Choosing moments to bound the energy of a C₁₆H₁₂ hydrocarbon with three hexagons in the Hubbard model

The molecule is C₁₆H₁₂, with the SMILES C=C1C=CC2=CC=C3C=CC(=C)C=C3C2=C1. Its 16 carbons, numbered in that order, have one π orbital each, and the 18 bonds are 1–2–…–12, 13–14–15–16, 2–16, 5–15, 8–14 and 11–13. The Hamiltonian is H = −Σ tᵢⱼhᵢⱼ + U Σ nᵢ↑nᵢ↓, where hᵢⱼ = Σσ (c†ᵢσ cⱼσ + h.c.) hops along a bond. The hopping tᵢⱼ is 1.1 on 1–2, 3–4, 5–6, 7–8, 9–10, 11–12, 13–14 and 15–16, and 0.9 on the other bonds, with U = 4.

E₀ is the lowest energy of this finite lattice model with 16 π electrons. Which of 10 families of constraints raise a lower bound on it most cheaply?

Bounds are rounded outwards (lower ones down, upper ones up), and in the table of candidates, shares between 1.5% and 2% are rounded down. Unless stated otherwise, gaps and percentages come from the printed numbers.

The Hückel levels are ±2.396, ±2.025, ±1.664, ±1.387, ±1.334, ±0.886, ±0.799 and ±0.203, so 16 free electrons close a shell below a gap of 0.406, at a total of −21.39. With the interaction, the best determinant found, which breaks spin symmetry with |n↑ − n↓| up to 0.86, gives E₀ ≤ −8.228, and a matrix-product state of bond dimension 200 gives E₀ ≤ −10.117. Their difference, 1.889, serves as the correlation energy.

A ground state makes the matrix ⟨A†B⟩ positive semidefinite for A, B in any list of operators, and has ⟨A†(Σnᵢ − 16)⟩ = 0, so the least ⟨H⟩ under these conditions is a lower bound. The first list has 1, cᵢσ, nᵢ, nᵢ↑nᵢ↓, cᵢ↑cᵢ↓, the spins Sᵢ and their adjoints. Averaging over spin rotations, particle–hole conjugation and the twofold symmetry of H leaves 300 unknown moments, and the bound is −21.389, which up to rounding is no better than dropping the interaction. No state has the optimal moments found. They make atom 2 empty, single and double with probabilities p₀ = 0.000, p₁ = 1.000 and p₂ = 0.000, for which Cauchy–Schwarz limits √(⟨h₁₂⟩² + ⟨h₂₃⟩² + ⟨h₂,₁₆⟩²) to √(8p₁)(√p₀ + √p₂) = 0.00, yet they have √(1.595² + 0.798² + 0.852²) = 1.98.

At atom 2 the equations of motion are
  [c₂↑, H] = −1.1c₁↑ − 0.9c₃↑ − 0.9c₁₆↑ + 4n₂↓c₂↑,
  [n₂↓c₂↑, H] = 4n₂↓c₂↑ − 1.1(n₂↓c₁↑ − S⁻₂c₁↓ + c†₁↓c₂↑c₂↓) − 0.9(n₂↓c₃↑ − S⁻₂c₃↓ + c†₃↓c₂↑c₂↓) − 0.9(n₂↓c₁₆↑ − S⁻₂c₁₆↓ + c†₁₆↓c₂↑c₂↓).
They suggest some of these 10 candidates, each taken together with adjoints, spin-rotated images and i ↔ j:
- Hubbard operators: nᵢ↓cᵢ↑ on the 16 atoms
- bond hops: c†ᵢσ cⱼσ′ on the 18 bonds
- spin-dressed electrons: Sᶻᵢcⱼ↑ + S⁻ᵢcⱼ↓ on the 18 bonds
- charge-dressed electrons: nᵢcⱼ↑ on the 18 bonds
- pair-dressed holes: c†ⱼ↓cᵢ↑cᵢ↓ on the 18 bonds
- spin twists: Sᵢ×Sⱼ on the 18 bonds
- spin-dressed Hubbard operators: Sᶻᵢ(nⱼ↓ − ½)cⱼ↑ + S⁻ᵢ(nⱼ↑ − ½)cⱼ↓ on the 18 bonds
- distant charge dressings: nᵢcₖ↑ on the 26 pairs i, k two bonds apart
- distant pair dressings: c†ₖ↓cᵢ↑cᵢ↓ on the 26 pairs i, k two bonds apart
- two-site density matrices: ρ ⪰ 0 on the 18 bonds

Each round tries every candidate left. The table gives the share of the remaining gap that it closes, and in brackets the moments that it adds. Of those that close at least 2% and a third of the round's largest share, the best per added moment is kept. A row ends when its family is kept. We stop after six rounds. Figures for sets whose bounds aren't printed use unrounded values.

candidate | round 1 | round 2 | round 3 | round 4 | round 5 | round 6
Hubbard operators | 87% (92) | 79% (82)
bond hops | 81% (437) | 71% (437) | 1.8% (437) | 13% (424) | 5% (552) | 6% (552)
spin-dressed electrons | 0% (284) | 40% (274) | 53% (400)
charge-dressed electrons | 62% (284) | 42% (274) | 20% (400) | 4% (654) | 4% (654) | 4% (908)
pair-dressed holes | 49% (261) | 23% (261) | 8% (387) | 4% (667) | 3% (667) | 5% (921)
spin twists | 0% (81) | 19% (81) | 0% (81) | 16% (81)
spin-dressed Hubbard operators | 0% (310) | 13% (300) | 28% (400) | 36% (641) | 29% (628)
distant charge dressings | 0% (500) | 5% (500) | 4% (682) | 3% (1089) | 4% (1089) | 6% (1435)
distant pair dressings | 0% (533) | 8% (533) | 2% (715) | 3% (1122) | 3% (1122) | 5% (1468)
two-site density matrices | 35% (10)

round | added | moments | largest block | seconds for the kept set | E₀ ≥ | gap/correlation energy
1 | two-site density matrices | 310 | 9 | 0.3 | −17.410 | 386%
2 | Hubbard operators | 392 | 16 | 0.3 | −11.620 | 80%
3 | spin-dressed electrons | 792 | 34 | 0.8 | −10.825 | 37%
4 | spin twists | 873 | 34 | 1.0 | −10.711 | 31%
5 | spin-dressed Hubbard operators | 1501 | 52 | 3.3 | −10.538 | 22%
6 | bond hops | 2053 | 52 | 6.9 | −10.511 | 21%

The spin-dressed electrons work together with the two-site density matrices: they raise the bound by under 0.001 in round 1, but by 2.887 in round 2. Once the Hubbard operators are in, the gain from bond hops falls from 5.153 to 0.027. Leaving one family out of the final set multiplies its gap by 1.08 (two-site density matrices), 3.2 (Hubbard operators), 2.6 (spin-dressed electrons), 1.12 (spin twists), 1.43 (spin-dressed Hubbard operators) and 1.07 (bond hops).

Here are some uncertified moments of the optima found, beside the symmetry-averaged trial state's. Some spin correlations are left out.

moment | round 1 | round 2 | round 6 | trial state
⟨n₁↑n₁↓⟩ | 0.046 | 0.059 | 0.074 | 0.081
⟨n₂↑n₂↓⟩ | 0.046 | 0.114 | 0.120 | 0.118
⟨n₃↑n₃↓⟩ | 0.059 | 0.090 | 0.105 | 0.103
⟨n₄↑n₄↓⟩ | 0.059 | 0.092 | 0.107 | 0.104
⟨n₅↑n₅↓⟩ | 0.051 | 0.107 | 0.123 | 0.121
⟨n₆↑n₆↓⟩ | 0.051 | 0.088 | 0.105 | 0.106
⟨n₁₃↑n₁₃↓⟩ | 0.044 | 0.083 | 0.102 | 0.103
⟨h₁₂⟩ | 1.155 | 1.193 | 1.212 | 1.307
⟨h₂₃⟩ | 1.143 | 0.792 | 0.696 | 0.590
⟨h₂,₁₆⟩ | 1.135 | 0.818 | 0.741 | 0.623
⟨h₃₄⟩ | 1.287 | 1.238 | 1.311 | 1.360
⟨h₄₅⟩ | 1.199 | 0.823 | 0.734 | 0.609
⟨h₅₆⟩ | 1.207 | 1.085 | 1.152 | 1.245
⟨h₅,₁₅⟩ | 0.963 | 0.783 | 0.738 | 0.635
⟨S₁·S₂⟩ | – | – | −0.437 | −0.488
⟨S₂·S₃⟩ | – | – | −0.161 | −0.115
⟨S₂·S₁₆⟩ | – | – | −0.187 | −0.130
⟨S₃·S₄⟩ | – | – | −0.472 | −0.507
⟨S₄·S₅⟩ | – | – | −0.180 | −0.121
⟨S₅·S₆⟩ | – | – | −0.375 | −0.423

With the multipliers checked in interval arithmetic, the families kept give −10.511 ≤ E₀ ≤ −10.117. For other values of U, here is the bracket with the first list and Hubbard operators, and the share of it that one more family closes.

U | 1 | 2 | 8 | 16
E₀ ≤ | −17.677 | −14.582 | −5.817 | −3.038
E₀ ≥ | −17.958 | −15.340 | −7.518 | −4.220
bond hops | 0% | 0% | 0.3% | 0.2%
spin-dressed electrons | 47% | 52% | 55% | 59%
charge-dressed electrons | 18% | 19% | 20% | 17%
pair-dressed holes | 10% | 8% | 5% | 2%
spin twists | 0% | 0% | 0% | 0%
spin-dressed Hubbard operators | 17% | 20% | 48% | 61%
distant charge dressings | 16% | 9% | 1% | 0.2%
distant pair dressings | 11% | 6% | 0.5% | 0.1%
two-site density matrices | 0% | 0% | 0% | 0%